Choosing N-representability conditions beyond P, Q and G: 8 electrons in 7 orbitals of the cation C=C(F)O[NH3+] with its H6–C1–C2–F dihedral at 30°

The cation C₂H₅FNO⁺ (SMILES C=C(F)O[NH3+], with its heavy atoms numbered from the left), turned about its C1–C2 bond so that the dihedral H6–C1–C2–F is 30° (from 4°). Bond lengths in Å: C1–C2 1.31; C1–H7 1.07. We keep 8 electrons in 7 localized RHF/6-31G orbitals, and freeze the other 32. Filled in the mean field: 1 = σ(C1–C2), 2 = sp(O), 3 = σ(C1–H7), 4 = π(C1–C2). Empty: 5 = π*(C1–C2), 6 = σ*(C1–H7), 7 = σ*(C1–C2).

H = Σ h_pq E_pq + ½ Σ (pq|rs)(E_pq E_rs − δ_qr E_ps), where E_pq = a_p†a_q + b_p†b_q, and a and b annihilate up and down electrons. Our bounds are for this finite model, defined by these rounded integrals, with h_pq = h_qp, (pq|rs) = (qp|rs) = (rs|pq) and all others zero. Repulsion integrals under 8 were replaced by their mean field. All energies are in millihartree.
h11 = −4273, h22 = −3471, h33 = −3521, h44 = −3341, h55 = −3085, h66 = −2563, h77 = −2914, h12 = −8, h13 = −129, h14 = −26, h16 = −51, h17 = −33, h23 = −7, h24 = −50, h25 = 14, h27 = −10, h34 = 19, h36 = −349, h37 = −117, h45 = −29, h56 = −38, h67 = −56
(11|11) = 768, (11|22) = 266, (11|33) = 418, (11|44) = 532, (11|55) = 521, (11|66) = 412, (11|77) = 686, (22|22) = 917, (22|33) = 202, (22|44) = 260, (22|55) = 266, (22|66) = 195, (22|77) = 261, (33|33) = 691, (33|44) = 374, (33|55) = 409, (33|66) = 644, (33|77) = 444, (44|44) = 471, (44|55) = 472, (44|66) = 360, (44|77) = 511, (55|55) = 498, (55|66) = 394, (55|77) = 526, (66|66) = 653, (66|77) = 437, (77|77) = 669
(13|13) = 18, (14|14) = 70, (15|15) = 27, (16|16) = 18, (17|17) = 142, (34|34) = 18, (35|35) = 27, (36|36) = 157, (37|37) = 24, (45|45) = 141, (46|46) = 11, (47|47) = 29, (56|56) = 18, (57|57) = 42, (67|67) = 22
(11|12) = −9, (11|17) = −20, (11|25) = −11, (11|36) = 102, (11|37) = 37, (11|45) = −21, (22|12) = 8, (22|14) = 13, (22|17) = −31, (22|25) = 45, (22|27) = 10, (22|36) = 10, (22|37) = 12, (22|45) = −49, (33|13) = 27, (33|16) = 26, (33|17) = 82, (33|25) = −13, (33|36) = 8, (33|45) = 107, (33|67) = 8, (44|17) = −18, (44|25) = −9, (44|36) = 73, (44|37) = 21, (44|45) = −24, (55|25) = −10, (55|36) = 88, (55|37) = 15, (66|13) = 18, (66|16) = 19, (66|17) = 86, (66|25) = −12, (66|36) = −23, (66|45) = 102, (77|12) = −8, (77|25) = −12, (77|36) = 111, (77|37) = 25
(13|16) = 16, (13|17) = 14, (13|37) = 12, (13|45) = 12, (13|67) = 14, (14|34) = 10, (14|35) = 19, (14|56) = 12, (14|57) = 49, (15|34) = 9, (15|47) = 27, (16|37) = 12, (16|67) = 17, (17|36) = 36, (17|37) = −10, (17|45) = 108, (24|45) = −8, (34|35) = 21, (34|46) = 12, (34|47) = 8, (34|56) = 15, (34|57) = 8, (35|46) = 14, (35|56) = 20, (35|57) = 14, (36|45) = 35, (36|67) = −10, (37|45) = −12, (37|67) = 19, (46|56) = 13, (56|57) = 10

How cheaply can we bound the energy E of the lowest singlet to within 0.7? The variational 2-RDM (two-electron reduced density matrix) lower bound, or bootstrap, is a semidefinite program. Its unknowns are the one- and two-body moments (expectation values), and it minimizes ⟨H⟩ under conditions that the true state meets. The moments that it finds, the minimizer, need not be those of any state. They can be taken real, and averaged over spin rotations. We start with the sum rules ⟨N⟩ = 8, ⟨E_pq N⟩ = 8⟨E_pq⟩ and ⟨S²⟩ = 0, and with ⟨O†O⟩ ≥ 0 for every O that removes two electrons (the P condition), adds two (Q) or moves one (G). At each step we try further conditions, going on to larger ones, up to a limit, if none gains much. We shortlist them by their results, and from that list keep the cheapest that meets the target, or else the cheapest that gains at least three quarters as much as the best.

For orbital 1, say, α1 = a1†a1, β1 = b1†b1, α1′ = 1 − α1, n1 = E11, m1 = 2 − n1, S1 is its spin, and z1, s1 and d1 project on zero, single and double occupation. A configuration lists the number of electrons in each orbital. The upper bound comes from a truncated configuration-interaction (CI) trial state, here multireference CISD (up to two electrons moved from 2222000, 2220200 or 1221101), at −18435.58. Its main configurations, with their weights rounded down, are 2222000 95.1%, 2220200 2.7%, 1221101 0.72%, 2202020 0.71%, 0222002 0.22%, 2211110 0.15%. We build several such states with the help of full CI, which is affordable here, and pick one with a small error. Full CI also guides the search, by showing how much is left to gain. Numbers are computed in floating point unless they are called proved. Proved bounds are rounded outwards. Unproved energies and gains can be off by 1 in their last digit, as we round them so that they add up. Working uses the printed numbers, an expectation value given without working uses the unrounded moments, and a 0 may be a small number rounded.

Step 1. P, Q and G give −18439.87, which leaves a gap of 4.29. We show a few of the moments, rounded, in units of 10⁻⁴. We mostly pick ones that differ a lot from the trial state's, or that a test below depends on.
moment | meaning | trial state | minimizer
d6 | σ*(C1–H7) doubly occupied | 75 | 94
d7 | σ*(C1–C2) doubly occupied | 27 | 35
m3m4 | holes in σ(C1–H7) times holes in π(C1–C2) | 30 | 105
n5n6 | electrons in π*(C1–C2) times electrons in σ*(C1–H7) | 28 | 93
S5·S6 | spin correlation of π*(C1–C2) and σ*(C1–H7) | −12 | −17
S5·S7 | spin correlation of π*(C1–C2) and σ*(C1–C2) | −34 | −45
E63² | a pair from σ(C1–H7) to σ*(C1–H7) | −1715 | −1866
Against the trial state, the minimizer changes the terms of H that move no electrons by +5.8. Among the others, it saves most on moving a pair from σ(C1–H7) to σ*(C1–H7) (−2.4), then two electrons from σ(C1–C2) and π(C1–C2) to π*(C1–C2) and σ*(C1–C2) (−2.0), then a pair from π(C1–C2) to π*(C1–C2) (−1.8).
With K = n5 + n6 + n7 electrons excited, ⟨K(K − 1)⟩/⟨K⟩ would be 1 for double excitations alone. It is 1.04 in the trial state and 1.29 in the minimizer, whose excitations come in larger bunches.

Erdahl's T1 condition is ⟨O†O + OO†⟩ ≥ 0 for any sum O of products of three annihilators. The three-body terms cancel. T2 is like T1, but for products of a creator followed by two annihilators. The negative eigenvalues of the whole T1 matrix, over spin orbitals, add up to −599 in those units, with most weight on products of the orbitals 356 (11%), 346 (9%), 147 (7%) and 136 (6%). Those of T2 add up to −3005, led by 4†36 (5%), 5†36 (4%), 3†35 (3%) and 3†36 (3%).

To find the numbered tests, we scan thousands of simple inequalities at the minimizer, and pick a few that it breaks, favouring short ones with a large estimated gain.

(1) The spin of σ*(C1–C2) can't pair fully with σ(C1–C2) and π*(C1–C2) at once. They have spin j ≤ 1, and its product with a spin ½ is at least −(j + 1)/2. So S7·(S1 + S5) ≥ −s7.
⟨s7 + S1·S7 + S5·S7⟩ = 76 + (−44) + (−45) = −13, which is impossible. The trial state gives 5. Mixing in 13/18 ≈ 72% of the trial state would repair it, so alone it can close at most that much of the gap.

(2) The spin of π*(C1–C2) can couple to σ*(C1–H7) only while that holds one electron, and S5·S6 is −¾ in a singlet and ¼ in a triplet. So S5·S6 ≥ −¾ s6.
⟨¾ s6 + S5·S6⟩ = ¾(11) + (−17) = −8.75, which is impossible. The trial state gives 4.4.

(3) W = 2 S5·S6 + S4·S6 vanishes unless σ*(C1–H7) has an unpaired electron. If only orbital 5 has one too, W ≥ −3/2, and if only 4 has, W ≥ −¾. If both have, W is ¾ in the quartet and −¾ ± ½√3 in the doublets. So, rounding down, W ≥ −(13/8) s6.
⟨(13/8) s6 + 2 S5·S6 + S4·S6⟩ = (13/8)(11) + 2(−17) + (−1) ≈ −17.1, which is impossible. The trial state gives 12.9. So alone it can close at most 17.1/30 ≈ 57% of the gap.

Braces limit O to some orbitals. Three sets in braces give the orbitals for each of O's three factors. Doublet or quartet limits O to that spin. We can ask that a few orbitals have a positive reduced density matrix, with only the electron numbers and spins that the other orbitals can complete. Its higher moments are new unknowns, shared with any other condition on those orbitals.
A condition's cost is its number of Lagrange multipliers: one for an equation or inequality, and r(r + 1)/2 for each spin block with r rows, which makes 3724 for P, Q and G. Its least eigenvalue is that of its matrix at the current minimizer, in the moments' units, with a row for each distinct product of operators. Its gain is the rise in the bound when we add it and solve again. A density matrix has a row for each allowed state. Higher moments are chosen to make the least eigenvalue as large as possible, even where kept conditions share them.
To search for good orbitals for a type of condition, we estimate the gains of many choices, solve with up to three of the most promising, and list the best. Other candidates may just take the orbitals of a numbered test. In all we solve with 16 conditions, and list 8.
condition | cost | least eigenvalue | gain
(3) alone | 1 | – | 0.11
(1) alone | 1 | – | 0.17
density matrix of {5,6} | 15 | −1.4 | 0.06
density matrix of {4,5,6} | 105 | −1.0 | 0.26
density matrix of {1,5,7} | 105 | −0.60 | 0.34
T1 on {3,4,5,6} | 220 | −22 | 1.19
quartet T2 on {3,4,5,6} | 300 | −21 | 1.51
T2 on {3,4,5,7}†{3,4}{5,6} | 664 | −21 | 1.12
We keep T1 on {3,4,5,6}, and the gap falls to 3.10.

Step 2. The unit is now 10⁻⁵.
moment | meaning | trial state | minimizer
d6 | σ*(C1–H7) doubly occupied | 752 | 838
d7 | σ*(C1–C2) doubly occupied | 272 | 384
m3n7 | holes in σ(C1–H7) times electrons in σ*(C1–C2) | 121 | 844
n6n7 | electrons in σ*(C1–H7) times electrons in σ*(C1–C2) | 66 | 684
E71E54 | electrons from σ(C1–C2) to σ*(C1–C2) and from π(C1–C2) to π*(C1–C2) | −15159 | −15997
⟨K(K − 1)⟩/⟨K⟩ is 1.24, against 1.04 in the trial state.

The negative eigenvalues of T1 add up to −4663, led by 137 (9%), 157 (7%), 136 (7%) and 457 (7%). Those of T2 add up to −22182, led by 7†57 (3%), 7†56 (3%), 7†47 (3%) and 5†17 (3%).

(4) Let T = S2 + S5 + S6, the spin of sp(O), π*(C1–C2) and σ*(C1–H7), and X = s5 − s2 − s6. If just 5 is singly occupied, X = 1 and a spin is left over, so T² ≥ ¾. Otherwise X ≤ 0. So T² ≥ ¾X.
⟨T² − ¾X⟩ = ⟨(3/2) s2 + (3/2) s6 + 2 S2·S5 + 2 S2·S6 + 2 S5·S6⟩ = (3/2)(13) + (3/2)(163) + 2(0) + 2(−1) + 2(−188) = −114, which is impossible. The trial state gives 101. So alone it can close at most 114/215 ≈ 53% of the gap.

(5) This tests the spins and occupations of σ(C1–C2), π*(C1–C2) and σ*(C1–C2) with the T2 operators u = b7†a5a7, v = b1†a1a5 and w = b3†a4a7, writing (u,v) for ⟨u†v + vu†⟩.
(u,u) = ⟨α5α7β7′ + α5′α7′β7⟩ = ⟨½ n7 − d7 + ⅔ S5·S7⟩ = ½(1479) − 384 + ⅔(−420) = 75.5
(v,v) = ⟨α1β1′α5 + α1′β1α5′⟩ = ⟨½ m1 − z1 + ⅔ S1·S5⟩ = ½(1459) − 323 + ⅔(244) ≈ 569
(w,w) = ⟨β3′α4α7 + β3α4′α7′⟩ = ⟨½ m4 − ¼ m3m4 + ¼ m3n7 − ¼ m4n7 + ⅓ S3·S4 + ⅓ S3·S7 + ⅓ S4·S7⟩ = ½(7062) − ¼(632) + ¼(844) − ¼(1084) + ⅓(−176) + ⅓(72) + ⅓(220) ≈ 3352
(u,v) = ⟨a1†b7†b1a7⟩ = ⟨−⅔ S1·S7⟩ = −⅔(−455) ≈ 303
(u,w) = ⟨−a4†b7†b3a5⟩ = ⟨−⅙ E43E75 − ⅓ E73E45⟩ = −⅙(316) − ⅓(−917) = 253
(v,w) = 0
For O = 12u − 6v − w, (O,O) = 144(75.5) + 36(569) + 3352 − 144(303) − 24(253) + 12(0) = −14996, which is impossible. The trial state gives 4132.

(6) An odd number of electrons in π*(C1–C2) leaves a net spin. With Y = 2 m2 − n5 + 1 and T = S5 + 2 S6, Y + 2Tz is odd, so its square is at least 1, and averaging over rotations gives 3Y² + 4T² ≥ 3.
⟨Y²⟩ = ⟨1 + 8 m2 − n5 + 8 z2 + 2 d5 − 4 m2n5⟩ = 100000 + 8(13) − 7202 + 8(0) + 2(3103) − 4(26) = 99004
⟨T²⟩ = ⟨¾ s5 + 3 s6 + 4 S5·S6⟩ = ¾(995) + 3(163) + 4(−188) ≈ 483
⟨3Y² + 4T² − 3⟩ = 3(99004) + 4(483) − 300000 = −1056, which is impossible. The trial state gives 712. So alone it can close at most 1056/1768 ≈ 60% of the gap.

We solve with 20 conditions, and list 10.
condition | cost | least eigenvalue | gain
(4) alone | 1 | – | 0.07
(6) alone | 1 | – | 0.09
quartet T2 on {1,5,7} | 45 | −70 | 0.25
(4) for every choice of orbitals | 105 | – | 0.07
density matrix of {1,5,7} | 105 | −5.6 | 0.30
T1 on {3,6}{1,3,7}{1,6,7} | 181 | −119 | 0.60
T2 on {5,6,7}†{1}{5,6,7} | 216 | −92 | 0.26
T1 on {1,3,6,7} | 220 | −139 | 0.66
quartet T2 on {3,4,5,6} | 300 | −61 | 0.33
T2 on {1,3,7}†{1,7}{4,5} | 378 | −108 | 0.50
We keep T1 on {3,6}{1,3,7}{1,6,7}, and the gap falls to 2.50.

Step 3.
moment | meaning | trial state | minimizer
d7 | σ*(C1–C2) doubly occupied | 272 | 343
m1m3 | holes in σ(C1–C2) times holes in σ(C1–H7) | 76 | 477
m3n7 | holes in σ(C1–H7) times electrons in σ*(C1–C2) | 121 | 537
S1·S5 | spin correlation of σ(C1–C2) and π*(C1–C2) | 182 | 237
E51E74 | electrons from σ(C1–C2) to π*(C1–C2) and from π(C1–C2) to σ*(C1–C2) | 802 | 27

The negative eigenvalues of T1 add up to −2898, led by 157 (11%), 346 (9%), 147 (8%) and 356 (8%). Those of T2 add up to −14181, led by 5†17 (3%), 4†17 (3%), 5†45 (3%) and 5†36 (3%).

(7) The spin of π*(C1–C2) can couple to σ(C1–C2) only while that holds one electron. So S1·S5 ≤ ¼ s1.
⟨¼ s1 − S1·S5⟩ = ¼(791) − 237 ≈ −39, which is impossible. The trial state gives 17.4. So alone it can close at most 39/56.4 ≈ 69% of the gap.

(8) This tests the amplitude for moving two electrons from σ(C1–C2) and π*(C1–C2) to π(C1–C2) and σ*(C1–C2) with the T2 operators u = b4†a1a7, v = b7†a5a7, w = b6†a5a6 and x = b1†a4a7.
(u,u) = ⟨α1β4′α7 + α1′β4α7′⟩ = ⟨½ m1 − ¼ m1m4 − ¼ m1n7 + ¼ m4n7 + ⅓ S1·S4 + ⅓ S1·S7 + ⅓ S4·S7⟩ = 17
(v,v) = ⟨α5α7β7′ + α5′α7′β7⟩ = ⟨½ n7 − d7 + ⅔ S5·S7⟩ = 126
(w,w) = ⟨α5α6β6′ + α5′α6′β6⟩ = ⟨½ n6 − d6 + ⅔ S5·S6⟩ = −5, which is already impossible
(x,x) = ⟨β1′α4α7 + β1α4′α7′⟩ = ⟨½ m4 − ¼ m1m4 + ¼ m1n7 − ¼ m4n7 + ⅓ S1·S4 + ⅓ S1·S7 + ⅓ S4·S7⟩ = 3350
(u,v) = ⟨−a1†b7†b4a5⟩ = ⟨−⅙ E14E75 − ⅓ E74E15⟩ = 85
(u,w) = 0
(u,x) = ⟨−a4†b4†b1a1⟩ = ⟨−½ E41²⟩ = −238
(v,w) = ⟨−a6†b7†b6a7⟩ = ⟨⅔ S6·S7⟩ = −9
(v,x) = ⟨−a4†b7†b1a5⟩ = ⟨−⅙ E41E75 − ⅓ E71E45⟩ = −613
(w,x) = 0
For O = 7u − 7v − 4w − x, (O,O) = 49(17) + 49(126) + 16(−5) + 3350 − 98(85) − 56(0) − 14(−238) + 56(−9) + 14(−613) + 8(0) = −3807, which is impossible. The trial state gives 2244. So alone it can close at most 3807/6051 ≈ 63% of the gap.

We solve with 18 conditions, and list 9.
condition | cost | least eigenvalue | gain
(8) alone | 1 | – | 0.12
(7) alone | 1 | – | 0.03
(8) with any coefficients | 10 | −36 | 0.13
T2 on {5,6} | 39 | −5.1 | 0.00
(7) for every choice of orbitals | 42 | – | 0.03
density matrix of {1,5,6} | 105 | −8.3 | 0.13
T2 on {1,3,4}†{7}{1,3,4} | 216 | −65 | 0.19
T1 on {1,3,5,6} | 220 | −40 | 0.13
T1 on {1,5,7}{1,3,4,5}{3,4,5,7} | 796 | −136 | 0.74
We keep T1 on {1,5,7}{1,3,4,5}{3,4,5,7}, and the gap falls to 1.76.

Step 4. The unit is now 10⁻⁴.
moment | meaning | trial state | minimizer
d6 | σ*(C1–H7) doubly occupied | 75 | 79
m1m3 | holes in σ(C1–C2) times holes in σ(C1–H7) | 8 | 36
m3n7 | holes in σ(C1–H7) times electrons in σ*(C1–C2) | 12 | 43
S5·S6 | spin correlation of π*(C1–C2) and σ*(C1–H7) | −12 | −17
E71E54 | electrons from σ(C1–C2) to σ*(C1–C2) and from π(C1–C2) to π*(C1–C2) | −1516 | −1566
Against the trial state, the minimizer changes the terms of H that move no electrons by +3.18. Among the others, it saves most on moving two electrons from σ(C1–C2) and π(C1–C2) to π*(C1–C2) and σ*(C1–C2) (−1.13), then a pair from π(C1–C2) to π*(C1–C2) (−0.64), then two electrons from σ(C1–H7) and π(C1–C2) to π*(C1–C2) and σ*(C1–H7) (−0.62).

The negative eigenvalues of T1 add up to −160, led by 356 (11%), 346 (10%), 157 (8%) and 136 (8%). Those of T2 add up to −782, led by 5†36 (4%), 3†36 (4%), 6†36 (4%) and 4†36 (4%).

(9) W = S5·S6 − S1·S6 vanishes unless σ*(C1–H7) has an unpaired electron. If only orbital 5 has one too, W ≥ −¾, and if only 1 has, W ≥ −¼. If both have, W is 0 in the quartet and ±½√3 in the doublets. So, rounding down, W ≥ −⅞ s6.
⟨⅞ s6 + S5·S6 − S1·S6⟩ = ⅞(22) + (−17) − 5 = −2.75, which is impossible. The trial state gives 6. So alone it can close at most 2.75/8.75 ≈ 31% of the gap.

(10) This tests the amplitude for moving two electrons from σ(C1–C2) and π*(C1–C2) to π(C1–C2) and σ*(C1–C2) with the T2 operators u = b6†a5a6, v = b7†a5a7, w = b4†a3a6 and x = b1†a4a7.
(u,u) = ⟨α5α6β6′ + α5′α6′β6⟩ = ⟨½ n6 − d6 + ⅔ S5·S6⟩ = 0
(v,v) = ⟨α5α7β7′ + α5′α7′β7⟩ = ⟨½ n7 − d7 + ⅔ S5·S7⟩ = 16
(w,w) = ⟨α3β4′α6 + α3′β4α6′⟩ = ⟨½ m3 − ¼ m3m4 − ¼ m3n6 + ¼ m4n6 + ⅓ S3·S4 + ⅓ S3·S6 + ⅓ S4·S6⟩ = 5
(x,x) = ⟨β1′α4α7 + β1α4′α7′⟩ = ⟨½ m4 − ¼ m1m4 + ¼ m1n7 − ¼ m4n7 + ⅓ S1·S4 + ⅓ S1·S7 + ⅓ S4·S7⟩ = 327
(u,v) = ⟨−a6†b7†b6a7⟩ = ⟨⅔ S6·S7⟩ = −3
(u,w) = ⟨−a3†b6†b4a5⟩ = ⟨−⅙ E34E65 − ⅓ E64E35⟩ = 2
(u,x) = 0
(v,w) = 0
(v,x) = ⟨−a4†b7†b1a5⟩ = ⟨−⅙ E41E75 − ⅓ E71E45⟩ = −62
(w,x) = 0
For O = 10u + 5v − 3w + x, (O,O) = 100(0) + 25(16) + 9(5) + 327 + 100(−3) − 60(2) + 20(0) − 30(0) + 10(−62) − 6(0) = −268, which is impossible. The trial state gives 286. So alone it can close at most 268/554 ≈ 48% of the gap.

We solve with 30 conditions, and list 12. From a long list like this one we also drop some at random, but never the best of all.
condition | cost | least eigenvalue | gain
(9) alone | 1 | – | 0.02
(10) alone | 1 | – | 0.06
(10) with any coefficients | 10 | −2.1 | 0.07
density matrix of {1,5,6} | 105 | −0.65 | 0.20
T2 on {1,3,4}†{7}{1,3,4} | 216 | −3.8 | 0.19
quartet T2 on {1,3,4,7} | 300 | −4.9 | 0.29
T2 on {1,5,6} | 423 | −1.8 | 0.02
T1 on {1,3,4}{1,3,4}{3,5,6,7} | 616 | −5.6 | 0.32
T2 on {1,3,4,5}†{7}{1,3,4,5} | 664 | −5.2 | 0.26
T1 on {1,3,5,6,7} | 875 | −4.2 | 0.26
density matrix of {1,3,4,7} | 902 | −0.20 | 0.45
quartet T2 on {1,3,4,5,6,7}†{3,5,6,7}{4,5,6,7} | 1830 | −5.9 | 0.46
The last addition has raised the gain of the density matrix of {1,5,6} from 0.13 to 0.20. We keep the density matrix of {1,3,4,7}, and the gap falls to 1.31.

Step 5.
moment | meaning | trial state | minimizer
m3m4 | holes in σ(C1–H7) times holes in π(C1–C2) | 30 | 50
m3n5 | holes in σ(C1–H7) times electrons in π*(C1–C2) | 41 | 65
m4n6 | holes in π(C1–C2) times electrons in σ*(C1–H7) | 29 | 51
E54² | a pair from π(C1–C2) to π*(C1–C2) | −3300 | −3335
E71E54 | electrons from σ(C1–C2) to σ*(C1–C2) and from π(C1–C2) to π*(C1–C2) | −1516 | −1563

The negative eigenvalues of T1 add up to −116, led by 356 (11%), 136 (9%), 346 (9%) and 157 (6%). Those of T2 add up to −484, led by 5†45 (5%), 5†36 (5%), 4†36 (4%) and 3†36 (4%).

We solve with 15 conditions, and list 7.
condition | cost | least eigenvalue | gain
T2 on {1,2,3} | 423 | 0.82 | 0.00
T1 on {5,6}{1,3,4,5}{1,3,4,6} | 573 | −2.5 | 0.08
T2 on {3,4,5}†{3,6}{3,4,5,6,7} | 1407 | −3.5 | 0.07
density matrices of {1,3,6,7} and {3,4,5,6} | 1804 | −0.11 | 0.51
quartet T2 on {1,3,4,5,6,7}†{3,5,6,7}{4,5,6,7} | 1830 | −3.2 | 0.19
T1 on {1,3,4,5,6,7} | 2695 | −8.8 | 0.56
T2 on {1,2,3,4,5,6}†{3,4,5,6}{3,4,5,6} | 5322 | −4.7 | 0.10
We keep the density matrices of {1,3,6,7} and {3,4,5,6}, and the gap falls to 0.80.

Step 6.
moment | meaning | trial state | minimizer
m3 | holes in σ(C1–H7) | 180 | 187
m4 | holes in π(C1–C2) | 668 | 680
n5 | electrons in π*(C1–C2) | 672 | 686
E54² | a pair from π(C1–C2) to π*(C1–C2) | −3300 | −3333
E71E54 | electrons from σ(C1–C2) to σ*(C1–C2) and from π(C1–C2) to π*(C1–C2) | −1516 | −1553

The negative eigenvalues of T1 add up to −31, led by 346 (11%), 457 (9%), 356 (9%) and 157 (8%). Those of T2 add up to −172, led by 5†45 (9%), 4†45 (7%), 5†47 (5%) and 4†15 (5%).

We solve with 8 conditions, and list 4.
condition | cost | least eigenvalue | gain
density matrix of {1,4,5,7} | 902 | −0.04 | 0.11
T1 on {1,4,7}{5,6,7}{1,3,4,5,6} | 1602 | −1.6 | 0.05
T1 on {1,3,4,5,6,7} | 2695 | −2.9 | 0.13
quartet T2 on {1,3,4,5,6,7} | 4095 | −2.6 | 0.17
We keep the density matrix of {1,4,5,7}, and the gap falls to 0.69.

T2′ extends T2 by letting each of its two squares add its own single annihilators, on any of the same orbitals, to O.
These six additions cost 4805, and meet the target. Leaving out each addition in turn would lose 0.00, 0.00, 0.02, 0.25, 0.56 and 0.11. So T1 on {3,4,5,6}, the costliest that the target can spare, could now be dropped, which would save 220 and leave a gap of 0.69. For comparison, P, Q and G would leave 0.80 with all of T1 at a cost of 6958, or 0.20 with all of T2′ at a cost of 74781.

For the conditions that we kept, the Lagrange multipliers write H as a constant plus terms with nonnegative expectation values (a sum-of-squares certificate, too long to print). Rounding them and the trial state, checking in exact arithmetic and rounding the result outwards proves −18436.28 ≤ E ≤ −18435.58.
Evaluating the certificate in the trial state shows where the remaining gap is, rounded so as to add up: 0.04 in P, 0.07 in Q, 0.33 in G, 0.05 in T1 on {1,5,7}{1,3,4,5}{3,4,5,7}, 0.05 in the density matrix of {1,3,4,7}, 0.12 in the density matrices of {1,3,6,7} and {3,4,5,6} and 0.03 in the density matrix of {1,4,5,7}. The other conditions have under 0.01 each. Full CI gives −18435.71, so 0.13 of the gap is the trial state's own error.